Density-matrix bounds for Be₂H₄ and HNNH at infinite separation

A is the beryllium hydride dimer (Be₂H₄). The model geometry is planar D2h, with these bond lengths in Å: Be1–H1, Be1–H2, Be2–H1, Be2–H2 1.50; Be1–H3, Be2–H4 1.34. Angle: Be2–H1–Be1 86°. H_A is its Coulomb Hamiltonian in the natural orbitals of a ¹Ag CASSCF(4,6)/def2-SVP solution (D2h labels), with 4 inner orbitals (2 ag, 1 b₁u, 1 b₂u) kept full. It is counted from the determinant with occupations |220000⟩, at −31.5392 hartree.
1 (b₁u): σ(Be1–H3, Be2–H4); H3/H4 1s 67%, Be 2s 27%
2 (ag): σ(Be1–H3, Be2–H4); H3/H4 1s 72%, Be 2s 15%
3 (b₁u): σ*(Be1–H3, Be2–H4); Be 2s 52%, H3/H4 1s 31%
4 (ag): σ*(Be1–H3, Be2–H4); Be 2p 44%, Be 2s 27%
5 (b₂g), 6 (b₃u): partly outer H3/H4 p

B is trans-diazene (HNNH). The model geometry is planar C2h, with these bond lengths in Å: N1–N2 1.23; N1–H1, N2–H2 1.04. Angle: H1–N1–N2 107°. Dihedral: H1–N1–N2–H2 180°. H_B is its Coulomb Hamiltonian in the natural orbitals of a ¹Ag CASSCF(4,4)/cc-pVDZ solution (C2h labels), with 6 inner orbitals (3 ag, 3 bu) kept full. It is counted from the determinant with occupations |2200⟩, at −110.0056 hartree.
7 (ag): σ(N1–N2); N 2p 92%
8 (au): π(N1–N2); N 2p 99%
9 (bg): π*(N1–N2); N 2p 99%
10 (bu): σ*(N1–N2); N 2p 68%, N 2s 29%

E is the lowest energy, in millihartree (mEh), of H = H_A + H_B with 8 electrons, in any spin and shared in any way between these fixed orbitals. This finite model is defined by its integrals in double precision, and its lower bounds say nothing about the continuum. Does a lower bound for the whole equal the sum of those for the parts?

Energy bounds are rounded outwards (lower ones down, upper ones up). The gaps and percentages that follow come from the printed numbers.

⟨H⟩ is linear in the one- and two-electron density matrices (the moments), so its minimum under conditions that every state obeys is a lower bound, here certified in interval arithmetic. The minimizing moments are called the optimum. With annihilators a, occupations n = a†a and their total N, ⟨Y†Y⟩ ≥ 0 for any linear combination Y of monomials aa (D), a†a† (Q) or a†a (G). For aaa (T1) or a†aa (T2), the three-electron terms cancel in ⟨Y†Y + YY†⟩ ≥ 0. T2′ is ⟨Y†Y + CC†⟩ ≥ 0, where C is of type a†aa and Y adds single annihilators to it.

With 4 electrons, A's lowest singlet has the leading weights |220000⟩ 0.978, |111100⟩ 0.0089, |202000⟩ 0.0026, |022000⟩ 0.0024. With 4 electrons, B's lowest singlet has the leading weights |2200⟩ 0.949, |2020⟩ 0.034, |1111⟩ 0.012, |0202⟩ 0.0044. H conserves N_A, the number of electrons on A, so each part can be bounded alone at each charge, by DQG from below and full CI from above.
N_A | charges | spins of the trial states | E_A in | E_B in | sum in
2 | Be₂H₄²⁺ + HNNH²⁻ | 0, 0 | [998.3, 998.4] | [1077.3, 1077.4] | [2075.6, 2075.8]
3 | Be₂H₄⁺ + HNNH⁻ | 1/2, 1/2 | [407.7, 409.6] | [203.8, 205.3] | [611.5, 614.9]
4 | Be₂H₄ + HNNH | 0, 0 | [−34.602, −34.594] | [−81.370, −79.178] | [−115.972, −113.772]
5 | Be₂H₄⁻ + HNNH⁺ | 1/2, 1/2 | [505.3, 518.7] | [476.9, 478.5] | [982.2, 997.2]
6 | Be₂H₄²⁻ + HNNH²⁺ | 0, 0 | [1284.4, 1285.8] | [1548.4, 1548.5] | [2832.8, 2834.3]
By the same method, the other splits lie above 5438. So −115.972 ≤ E ≤ −113.772, and this model's lowest split is Be₂H₄ + HNNH. T1 and T2′ on each part raise the lower bound to −113.823. The trial energy of Be₂H₄⁺ + HNNH⁻ is 728.672 mEh higher. This transfer energy is not the real species', since the orbitals were optimized for Be₂H₄ + HNNH, and favour those charges. The correlation energy, −E, is thus 113.772 mEh.

Now bound all 10 orbitals together, with spin-averaged moments and only ⟨X(N − 8)⟩ = 0 for X = 1 or a†a. The integer cuts are ⟨(N_A − j)(N_A − j − 1)⟩ ≥ 0 for whole j, which hold since no integer lies between j and j + 1. Gaps are to the numerically exact trial energy, −113.772. The last four columns are rounded, uncertified moments of each optimum.
conditions | E ≥ | gap over correlation energy | seconds | ⟨N_A⟩ | its variance | ⟨H_A⟩ | ⟨H_B⟩
DQ | −2394 | 2004% | 0.04 | 4.000 | −12.000 | −296.8 | −2096.5
DQ, and variance ≥ 0 | −306.9 | 170% | 0.06 | 4.000 | 0.000 | −51.0 | −255.9
DQG | −116.06 | 2.0% | 0.1 | 4.000 | 0.000 | −34.5 | −81.5
DQG+T1 | −114.653 | 0.77% | 0.3 | 4.000 | 0.000 | −34.6 | −80.0
DQG, plus T1 and T2′ on each part | −113.854 | 0.072% | 0.4 | 4.000 | 0.000 | −34.6 | −79.3
DQG+T1+T2′ | −113.823 | 0.045% | 1.1 | 4.000 | 0.000 | −34.6 | −79.2
DQG and integer cuts | −116.06 | 2.0% | 0.1 | 4.000 | 0.000 | −34.6 | −81.5
DQG+T1+T2′ and integer cuts | −113.823 | 0.045% | 1.2 | 4.000 | 0.000 | −34.6 | −79.2

DQ allows a negative variance, which G forbids with Y = N_A − 4.000. Variance ≥ 0 alone brings 92% of G's gain. DQG on the whole is 0.088 mEh (0.077% of the correlation energy) below DQG on the parts. Its occupations are 1.98, 1.98, 0.02, 0.02, 0.00, 0.00, 1.98, 1.91, 0.09, 0.02, against 1.98, 1.98, 0.02, 0.02, 0.00, 0.00, 1.98, 1.92, 0.08, 0.02 in Ψ, the product of the two trial states, each averaged over its spin.

The DQG optimum violates T1 within one part, for example on orbitals 7 [B: σ(N1–N2)], 9 [B: π*(N1–N2)] and 10 [B: σ*(N1–N2)]. Take Y₁ = a₁₀↑a₉↑a₇↓ and Y₂ = a₁₀↑a₉↓a₇↑ (braces are anticommutators).
rounded mean of | Ψ | DQG
{Y₁†, Y₁} = n₇↓n₉↑n₁₀↑ + (1−n₇↓)(1−n₉↑)(1−n₁₀↑) = 1 − n₇↓ − n₉↑ − n₁₀↑ + n₇↓n₉↑ + n₇↓n₁₀↑ + n₉↑n₁₀↑ | 0.0034 | 0.0026
{Y₂†, Y₂} = n₇↑n₉↓n₁₀↑ + (1−n₇↑)(1−n₉↓)(1−n₁₀↑) | 0.0008 | 0.0001
{Y₁†, Y₂} = [n₁₀↑ + (1−n₁₀↑)]a†₇↓a†₉↑a₉↓a₇↑ = a†₇↓a†₉↑a₉↓a₇↑ | 0.0017 | 0.0022
For Y = Y₁ − Y₂, the last column gives ⟨Y†Y + YY†⟩ = 0.0026 + 0.0001 − 2×0.0022 = −0.0017, against 0.0008 in Ψ. Adding this 2×2 block gives E ≥ −116.02, closing 1.7% of the gap.

The DQG optimum violates T2 within one part, for example on orbitals 7 [B: σ(N1–N2)], 8 [B: π(N1–N2)] and 10 [B: σ*(N1–N2)]. For Y = a†₈↓a₁₀↑a₇↑, {Y†, Y} = n₇↑(1−n₈↓)n₁₀↑ + (1−n₇↑)n₈↓(1−n₁₀↑) = n₈↓ − n₇↑n₈↓ + n₇↑n₁₀↑ − n₈↓n₁₀↑ has the mean 0.0003 in Ψ, but −0.0009 in that optimum. Adding this inequality gives E ≥ −116.03, closing 1.3% of the gap. Some other tries are left out.